Sturmian bounds for LiH₂⁴⁺ as a bent triatomic

Nuclei 1–3, of charges 3, 1, 1, are fixed in the xy plane with R₁₂ = 1.5, R₂₃ = 1.5 and an angle of 45° at 2, which the x axis bisects. An electron in ℝ³, at distances r₁, r₂, r₃ from them, has H = −½Δ − 3/r₁ − 1/r₂ − 1/r₃ in atomic units. We enclose its ground energy E.

Bounds are rounded outwards (lower ones down, upper ones up), and the ratios Mv/v up for E's lower bound and down for its upper one. Gaps and percentages of −E come from the printed bounds.

The point group is Cs, and no two sites are equivalent. The table gives the distances Rᵢⱼ, the potential of the other charges Zⱼ, and ⟨H⟩ (rounded up) in each nucleus's own 1s orbital. Distances, overlaps and matrices are shown rounded, but used unrounded.
site | to 1 | to 2 | to 3 | Σ Zⱼ/Rᵢⱼ | 1s energy
1 | 0 | 1.5 | 1.15 | 1.54 | −6.03
2 | 1.5 | 0 | 1.5 | 2.67 | −2.83
3 | 1.15 | 1.5 | 0 | 3.28 | −3.13
Site 1 gives E ≤ −6.03, and merging all 5 units of charge gives E ≥ −12.5.

In the inner product of −½Δ + k²/2, k/rᵢ = Σₙ Pᵢₙ/n, where Pᵢₙ projects on the n² Sturmians of shell n about site i (hydrogen orbitals, all with exponent k). So H ≥ −k²/2 exactly when K = Σ ZᵢPᵢₙ/n is at most k (Birman–Schwinger). Past shell N, replacing 1/n by 1/(N+1) raises K and gives a lower bound on E, while replacing it by 0 gives an upper bound. As Σₙ Pᵢₙ = 1, either leaves a finite matrix.

For N = 1, K ≤ 2.5 + ½Σ ZᵢPᵢ₁, and that sum's nonzero eigenvalues are those of Mᵢⱼ = S(Rᵢⱼ)Zⱼ, with the overlap S(R) = (1+kR)e^(−kR). For a positive v, the top one lies between the least and greatest (Mv)ᵢ/vᵢ (Collatz–Wielandt). At k = 4.1, S(1.15) = 0.052 and S(1.5) = 0.015. Here are M and a v:
M | 1 | 2 | 3 | v | Mv/v
1 | 3 | 0.015 | 0.052 | 1 | 3.067
2 | 0.046 | 1 | 0.015 | 1 | 1.062
3 | 0.155 | 0.015 | 1 | 1 | 1.170
So K ≤ 2.5 + 3.067/2 ≤ 4.1, and E ≥ −8.405.
For the upper bound, K ≥ Σ ZᵢPᵢ₁. At k = 3, S(1.15) = 0.142 and S(1.5) = 0.061. Here are M and a v:
M | 1 | 2 | 3 | v | Mv/v
1 | 3 | 0.061 | 0.142 | 5 | 3.028
2 | 0.183 | 1 | 0.061 | 0 | –
3 | 0.426 | 0.061 | 1 | 1 | 3.128
So K reaches 3.028 ≥ 3, and E ≤ −4.5.

More shells, with k tuned, give these bounds in interval arithmetic. Only functions invariant under Cs are needed, as the ground state is positive.
N | functions | tail 5/(N+1) | lower | upper | gap/(−E) | time
1 | 3 | 5/2 | −8.02 | −4.60 | 57% | 30 ms
2 | 12 | 5/3 | −6.81 | −5.00 | 30% | 30 ms
3 | 30 | 5/4 | −6.40 | −5.50 | 15% | 30 ms
4 | 60 | 1 | −6.25 | −5.78 | 7.8% | 40 ms
6 | 168 | 5/7 | −6.14 | −5.95 | 3.1% | 80 ms
8 | 360 | 5/9 | −6.102 | −6.008 | 1.6% | 0.2 s
12 | 1092 | 5/13 | −6.080 | −6.044 | 0.59% | 2.5 s
14 | 1680 | 1/3 | −6.076 | −6.051 | 0.41% | 6.3 s
From N = 8 to 14 the gap falls like N^−2.4. The upper bound passes site 1's −6.03 by N = 12. An uncertified Ritz calculation in 174 Gaussians gives −6.066.

A cut only misprices the weight beyond it. Here, uncertified, are the N = 14 trial state's weights ⟨Pᵢₙ⟩ in percent, the Gaussians' ⟨1/rᵢ⟩ = −∂E/∂Zᵢ, and the same derivative of the N = 2 lower bound.
site | n=1 | 2 | 3 | 4 | 5 | 6 | n>6 | ⟨1/rᵢ⟩ | at N=2
1 | 96.7 | 3.1 | 0.2 | <0.1 | <0.1 | <0.1 | <0.1 | 2.97 | 3.55
2 | 0.5 | 5.0 | 19.6 | 27.3 | 13.5 | 8.4 | 25.7 | 0.687 | 1.20
3 | 3.1 | 16.4 | 31.8 | 18.2 | 8.4 | 5.3 | 16.8 | 0.918 | 1.27
So ⟨−½Δ⟩ ≈ −6.066 + 3×2.97 + 0.687 + 0.918 ≈ 4.4. Cutting only some sites from 8 shells to 2 drops the lower bound from −6.102 to −6.485 for {2} (6.3% of −E), −6.359 for {3} (4.2%) and −6.104 for {1} (0.033%).

Changing the charge of {2}, at N = 8:
charge | E
0.25 | [−5.577, −5.521]
0.5 | [−5.751, −5.682]
0.75 | [−5.926, −5.844]
1 | [−6.102, −6.008]
1.25 | [−6.28, −6.17]
1.5 | [−6.46, −6.34]
E is concave in it, with slope −⟨1/r₂⟩. So the chords from 1 to 0.25 and 1.5 prove 0.57 ≤ ⟨1/r₂⟩ ≤ 0.904.